Anticommuting sets for the XYZ model on an open chain of three sites

Each site has a spin ½ with Pauli matrices X, Y, Z, and a string is a product of these. Enclose the lowest eigenvalue E₀ of
  (a) H = −3X₁X₂ − 3X₂X₃ − 3Y₁Y₂ − 3Y₂Y₃ + Z₁Z₂ + Z₂Z₃
  (b) H = −2X₁X₂ − 2X₂X₃ − 2Y₁Y₂ − 2Y₂Y₃ + Z₁Z₂ + Z₂Z₃
  (c) H = −X₁X₂ − X₂X₃ + Y₁Y₂ + Y₂Y₃ + 4Z₁Z₂ + 4Z₂Z₃

Bounds are rounded outwards (lower ones down, upper ones up). Percentages come from the rounded numbers as printed.

(a) Giving each term its own lowest eigenvalue, E₀ ≥ −14. These terms anticommute:
  X₁X₂ with Y₂Y₃, Z₂Z₃
  X₂X₃ with Y₁Y₂, Z₁Z₂
  Y₁Y₂ with Z₂Z₃
  Y₂Y₃ with Z₁Z₂
A sum Σ aP of mutually anticommuting strings squares to Σ a², so it is at least −√(Σ a²). Splitting the terms into such groups,
  −3X₁X₂ − 3Y₂Y₃ ≥ −√(9 + 9) = −3√2
  −3Y₁Y₂ − 3X₂X₃ ≥ −√(9 + 9) = −3√2
  Z₁Z₂ + Z₂Z₃ ≥ −2 (term by term)
and E₀ ≥ −2 − 6√2 ≥ −10.4853.

Putting a = ⟨P⟩ gives Σ⟨P⟩² ≤ 1 on any such set. These inequalities can be added with weights, even where the sets overlap. The weighted sets
  1 × {X₂X₃, Z₁Z₂}
  2 × {X₂X₃, Y₁Y₂}
  1 × {Y₁Y₂, Z₂Z₃}
  3 × {X₁X₂, Y₂Y₃}
add up to 3⟨X₁X₂⟩² + 3⟨X₂X₃⟩² + 3⟨Y₁Y₂⟩² + 3⟨Y₂Y₃⟩² + ⟨Z₁Z₂⟩² + ⟨Z₂Z₃⟩² ≤ 7. By Cauchy–Schwarz, with each squared coupling divided by its coefficient in that sum,
  ⟨H⟩² ≤ 7·(9/3 + 9/3 + 9/3 + 9/3 + 1 + 1) = 98,
so E₀ ≥ −7√2 ≥ −9.8995.

For an upper bound, take the state (unnormalized, with Z = 1 on ↑):
  3|↑↑↓⟩ + 5|↑↓↑⟩ − 2|↑↓↓⟩ + 3|↓↑↑⟩ − 3|↓↑↓⟩ − 2|↓↓↑⟩ on sites 1, 2 and 3, with ⟨X₁X₂⟩ = ⟨Y₁Y₂⟩ = ⟨X₂X₃⟩ = ⟨Y₂Y₃⟩ = 7/10, ⟨Z₁Z₂⟩ = ⟨Z₂Z₃⟩ = −17/30
This gives ⟨H⟩ = −3·(7/10) − 3·(7/10) − 3·(7/10) − 3·(7/10) − 17/30 − 17/30 = −143/15 ≤ −9.5333.

Hence −9.8995 ≤ E₀ ≤ −9.5333, a gap of 3.8% of the trial energy's depth below the spectrum's mean (at 0). Numerically (uncertified) E₀ ≈ −9.5440, so the lower bound has 97% of the slack.

(b) Term by term, E₀ ≥ −10. Grouping the terms,
  −2X₁X₂ + Z₂Z₃ ≥ −√(4 + 1) = −√5
  Z₁Z₂ − 2Y₂Y₃ ≥ −√(1 + 4) = −√5
  −2Y₁Y₂ − 2X₂X₃ ≥ −√(4 + 4) = −2√2
and E₀ ≥ −2√2 − 2√5 ≥ −7.3006.

The weighted sets
  1 × {X₂X₃, Z₁Z₂}
  1 × {X₂X₃, Y₁Y₂}
  1 × {Y₁Y₂, Z₂Z₃}
  2 × {X₁X₂, Y₂Y₃}
add up to 2⟨X₁X₂⟩² + 2⟨X₂X₃⟩² + 2⟨Y₁Y₂⟩² + 2⟨Y₂Y₃⟩² + ⟨Z₁Z₂⟩² + ⟨Z₂Z₃⟩² ≤ 5. By Cauchy–Schwarz,
  ⟨H⟩² ≤ 5·(4/2 + 4/2 + 4/2 + 4/2 + 1 + 1) = 50,
so E₀ ≥ −5√2 ≥ −7.0711.

For an upper bound, take the state:
  3|↑↑↓⟩ + 5|↑↓↑⟩ + 4|↑↓↓⟩ + 3|↓↑↑⟩ + 7|↓↑↓⟩ + 4|↓↓↑⟩ on sites 1, 2 and 3, with ⟨X₁X₂⟩ = ⟨Y₁Y₂⟩ = ⟨X₂X₃⟩ = ⟨Y₂Y₃⟩ = 43/62, ⟨Z₁Z₂⟩ = ⟨Z₂Z₃⟩ = −37/62
This gives ⟨H⟩ = −2·(43/62) − 2·(43/62) − 2·(43/62) − 2·(43/62) − 37/62 − 37/62 = −209/31 ≤ −6.7419.

Hence −7.0711 ≤ E₀ ≤ −6.7419, a gap of 4.9% of the trial energy's depth below the spectrum's mean (at 0). Numerically E₀ ≈ −6.7446, so the lower bound has over 99% of the slack.

(c) Term by term, E₀ ≥ −12. Grouping the terms,
  −X₁X₂ + 4Z₂Z₃ ≥ −√(1 + 16) = −√17
  4Z₁Z₂ + Y₂Y₃ ≥ −√(16 + 1) = −√17
  Y₁Y₂ − X₂X₃ ≥ −√(1 + 1) = −√2
and E₀ ≥ −√2 − 2√17 ≥ −9.6605.

The weighted sets
  1 × {X₂X₃, Z₁Z₂}
  1 × {X₁X₂, Z₂Z₃}
  1 × {Y₁Y₂, Z₂Z₃}
  1 × {Y₂Y₃, Z₁Z₂}
add up to ⟨X₁X₂⟩² + ⟨X₂X₃⟩² + ⟨Y₁Y₂⟩² + ⟨Y₂Y₃⟩² + 2⟨Z₁Z₂⟩² + 2⟨Z₂Z₃⟩² ≤ 4. By Cauchy–Schwarz,
  ⟨H⟩² ≤ 4·(1 + 1 + 1 + 1 + 16/2 + 16/2) = 80,
so E₀ ≥ −4√5 ≥ −8.9443.

For an upper bound, take the state:
  |↓↑↓⟩ on sites 1, 2 and 3, with ⟨X₁X₂⟩ = ⟨Y₁Y₂⟩ = ⟨X₂X₃⟩ = ⟨Y₂Y₃⟩ = 0, ⟨Z₁Z₂⟩ = ⟨Z₂Z₃⟩ = −1
This gives ⟨H⟩ = 4·(−1) + 4·(−1) = −8.

Hence −8.9443 ≤ E₀ ≤ −8, a gap of 12% of the trial energy's depth below the spectrum's mean (at 0). Numerically E₀ ≈ −8.0000, so the lower bound has all of the slack.